Handy–Bessis bounds for the well x⁸ + 10x⁶ − 10x³

A particle on the whole line has H = ½p² + V, with V = x⁸ + 10x⁶ − 10x³ and ħ = m = 1. Bound the lowest level, E₀.

Bounds, including derived ones, are rounded outwards (lower ones down, upper ones up). Widths come from the printed numbers.

The lowest state has no node, so μₜ = ∫xᵗψ dx are the moments of a positive measure. For a test function h, (H − E)h = R with
  R = −0.5h″ + (x⁸ + 10x⁶ − 10x³ − E)h.
At E = E₀, ∫Rψ dx = 0. Taking h = xᵗ gives
  μₜ₊₈ + 10μₜ₊₆ − 10μₜ₊₃ − Eμₜ − 0.5t(t − 1)μₜ₋₂ = 0
With μ₀ = 1, in terms of E, μ₁, μ₂, μ₃, μ₄, μ₅, μ₆ and μ₇,
  μ₈ = E + 10μ₃ − 10μ₆
  μ₉ = Eμ₁ + 10μ₄ − 10μ₇
  μ₁₀ = 1 − 10E + Eμ₂ − 100μ₃ + 10μ₅ + 100μ₆
  μ₁₁ = 3μ₁ − 10Eμ₁ + Eμ₃ − 100μ₄ + 10μ₆ + 100μ₇

Their Hankel matrix must be positive. For instance,
  μ₆μ₈ − μ₇² = Eμ₆ + 10μ₃μ₆ − 10μ₆² − μ₇² ≥ 0
Where that fails, some h has R > 0, which the integral above forbids at E₀. At E = −0.4,
  h = x⁶ − 2x⁴ − 2x³ + 2.6x + 2.6
  h″ = 30x⁴ − 24x² − 12x
  R = x¹⁴ + 8x¹² − 2x¹¹ − 20x¹⁰ − 27.4x⁹ + 2.6x⁸ + 46x⁷ + 46.4x⁶ − 41.8x⁴ − 26.8x³ + 12x² + 7.04x + 1.04
R is positive, with minimum 0.20 at x ≈ 0.757. As h > 0 too, the local energy E + R/h exceeds E, and E₀ > −0.4 (Barta).
At E = 2,
  h = x⁶ − x⁵ − 6x⁴ + 5x³ + 14x² − 6x − 8
  h″ = 30x⁴ − 20x³ − 72x² + 30x + 28
  R = x¹⁴ − x¹³ + 4x¹² − 5x¹¹ − 46x¹⁰ + 34x⁹ + 142x⁸ − 132x⁶ − 138x⁵ + 57x⁴ + 80x³ + 8x² − 3x + 2
R is positive, with minimum 1.7 at x ≈ −0.457. Here h changes sign at x ≈ −0.685 and 1.07. Kept only where h < 0, so that hR < 0, the test function is a trial state of energy below E, so E₀ < 2.
The table has the best bounds found as more moments are used, each with an exactly checked h. Diagonalization guides the search for E. The interval's width is relative to the first excitation energy, E₁ − E₀ ≈ 3.33.

moments up to | matrix size | E₀ | width | seconds
x⁸ | 5 | ≥ −2.4 | — | 0.02
x¹⁰ | 6 | ≥ −2.4 | — | 0.03
x¹² | 7 | ≥ −1.3 | — | 0.03
x¹⁴ | 8 | [−0.1, 1.4] | 0.45 | 0.04
x¹⁶ | 9 | [0.0002, 0.96] | 0.29 | 0.05
x²⁰ | 11 | [0.45, 0.65] | 0.060 | 0.07
x²⁴ | 13 | [0.486, 0.522] | 0.011 | 0.1
x²⁸ | 15 | [0.5088, 0.5148] | 0.0018 | 0.2
x³² | 17 | [0.51112, 0.5121] | 2.9×10⁻⁴ | 0.2
x⁴⁰ | 21 | [0.511454, 0.511477] | 6.9×10⁻⁶ | 0.5

Any positive factor may multiply both the measure and the test function, which changes the recursion. With moments up to x²⁰, and factors scaled to the diagonalized state's size:

factor | E₀ | width
exp(−0.4x²) | [0.44, 0.61] | 0.051
exp(−x²) | [0.42, 0.546] | 0.038
exp(−2x²) | [0.469, 0.560] | 0.027
exp(−0.3x⁴) | [0.487, 0.538] | 0.015
exp(−x⁴) | [0.5080, 0.5164] | 0.0025
exp(−2x⁴) | ≤ 0.57 | —

With the factor exp(−x⁴),
  R = −0.5h″ + 4x³h′ + (x⁸ + 2x⁶ − 10x³ + 6x² − E)h
  μₜ₊₈ + 2μₜ₊₆ − 10μₜ₊₃ + 2(2t + 3)μₜ₊₂ − Eμₜ − 0.5t(t − 1)μₜ₋₂ = 0
At E = 0.48,
  h = x⁸ − 4x⁶ − 0.3x⁵ + 5.5x⁴ − 0.8x³ − 2.94x² + 5.78x + 6.1
  h′ = 8x⁷ − 24x⁵ − 1.5x⁴ + 22x³ − 2.4x² − 5.88x + 5.78
  h″ = 56x⁶ − 120x⁴ − 6x³ + 66x² − 4.8x − 5.88
  R = x¹⁶ − 2x¹⁴ − 0.3x¹³ − 2.5x¹² − 11.4x¹¹ + 46.06x¹⁰ + 44.18x⁹ − 117.26x⁸ − 51.24x⁷ + 115.12x⁶ + 15.144x⁵ − 41.6x⁴ + 0.184x³ + 5.0112x² − 0.3744x + 0.012
R is positive, with minimum 0.0049 at x ≈ 0.0382. Also h > 0, so E₀ > 0.48.
At E = 0.6,
  h = x⁶ − 1.8x⁴ + 0.5x³ + 1.2x² − 2.7x − 2.66
  h′ = 6x⁵ − 7.2x³ + 1.5x² + 2.4x − 2.7
  h″ = 30x⁴ − 21.6x² + 3x + 2.4
  R = x¹⁴ + 0.2x¹² + 0.5x¹¹ − 2.4x¹⁰ − 11.7x⁹ + 29.74x⁸ + 12.6x⁷ − 50.52x⁶ − 3x⁵ + 29.88x⁴ − 0.7x³ − 5.88x² + 0.12x + 0.396
R is positive, with minimum 0.022 at x ≈ 0.407. Here h changes sign at x ≈ −1.02 and 1.50, so E₀ < 0.6.

moments up to | E₀ with this factor | width | seconds
x⁸ | ≥ −1.1 | — | 0.02
x¹⁰ | [−0.1, 2.7] | 0.84 | 0.03
x¹² | [0.23, 1.1] | 0.26 | 0.04
x¹⁴ | [0.30, 0.59] | 0.087 | 0.04
x¹⁶ | [0.488, 0.57] | 0.025 | 0.05
x²⁰ | [0.5080, 0.5164] | 0.0025 | 0.08
x²⁴ | [0.51113, 0.51179] | 2.0×10⁻⁴ | 0.1
x²⁸ | [0.511431, 0.511487] | 1.7×10⁻⁵ | 0.2
x³² | [0.5114590, 0.5114634] | 1.3×10⁻⁶ | 0.2
x⁴⁰ | [0.51146162, 0.51146165] | 9.0×10⁻⁹ | 0.5

Perturbation theory about the oscillator 8x², whose lowest state is exp(−2x²), multiplies that state by 1 + h₁ + h₂ + …, with
  h₁ = (7680x + 8373x² + 10240x³ − 5220x⁴ − 5568x⁶ − 384x⁸)/12288
Its partial sums, of the terms as rounded, compare with the best bounds on E₀ as follows.

order | energy term | sum | (sum − nearer bound)/(E₁ − E₀)
0 and 1 | 5401/4096 ≈ 1.3186 | 1.3186 | 0.24
2 | ≈ −0.7359 | 0.5827 | 0.021
3 | ≈ 1.5981 | 2.1808 | 0.50
4 | ≈ −17.3926 | −15.2118 | −4.7
5 | ≈ 286.8697 | 271.6579 | 81

Let E* be the lowest level for V = x⁸ + 5x⁶ − 10x³. With test functions exp(−x⁴) h,
  R = −0.5h″ + 4x³h′ + (x⁸ − 3x⁶ − 10x³ + 6x² − E)h
  μₜ₊₈ − 3μₜ₊₆ − 10μₜ₊₃ + 2(2t + 3)μₜ₊₂ − Eμₜ − 0.5t(t − 1)μₜ₋₂ = 0
  μ₈ = E − 6μ₂ + 10μ₃ + 3μ₆
  μ₉ = Eμ₁ − 10μ₃ + 10μ₄ + 3μ₇
  μ₁₀ = 1 + 3E − 18μ₂ + Eμ₂ + 30μ₃ − 14μ₄ + 10μ₅ + 9μ₆
At E = −0.6,
  h = x⁶ + 2x⁵ + 3x⁴ + 2x³ + 2.8x² + 6.6x + 4.84
  h′ = 6x⁵ + 10x⁴ + 12x³ + 6x² + 5.6x + 6.6
  h″ = 30x⁴ + 40x³ + 36x² + 12x + 5.6
  R = x¹⁴ + 2x¹³ − 4x¹¹ − 6.2x¹⁰ − 9.4x⁹ + 6.44x⁸ + 2.2x⁷ + 32.08x⁶ + 9.2x⁵ − 40x⁴ − 1.2x³ + 12.72x² − 2.04x + 0.104
R is positive, with minimum 0.020 at x ≈ 0.0849. Also h > 0, so E* > −0.6.
At E = 1,
  h = x⁴ + 4x³ − 20x − 14
  h′ = 4x³ + 12x² − 20
  h″ = 12x² + 24x
  R = x¹² + 4x¹¹ − 3x¹⁰ − 32x⁹ − 14x⁸ + 50x⁷ + 24x⁶ + 72x⁵ + 199x⁴ − 64x³ − 90x² + 8x + 14
R is positive, with minimum 2.8 at x ≈ 0.500. Here h changes sign at x ≈ −0.775 and 2.09, so E* < 1.
Moments up to x⁴⁰ put E* in [−0.52559213, −0.52559211], and E* − E₀ in [−1.03705378, −1.03705373].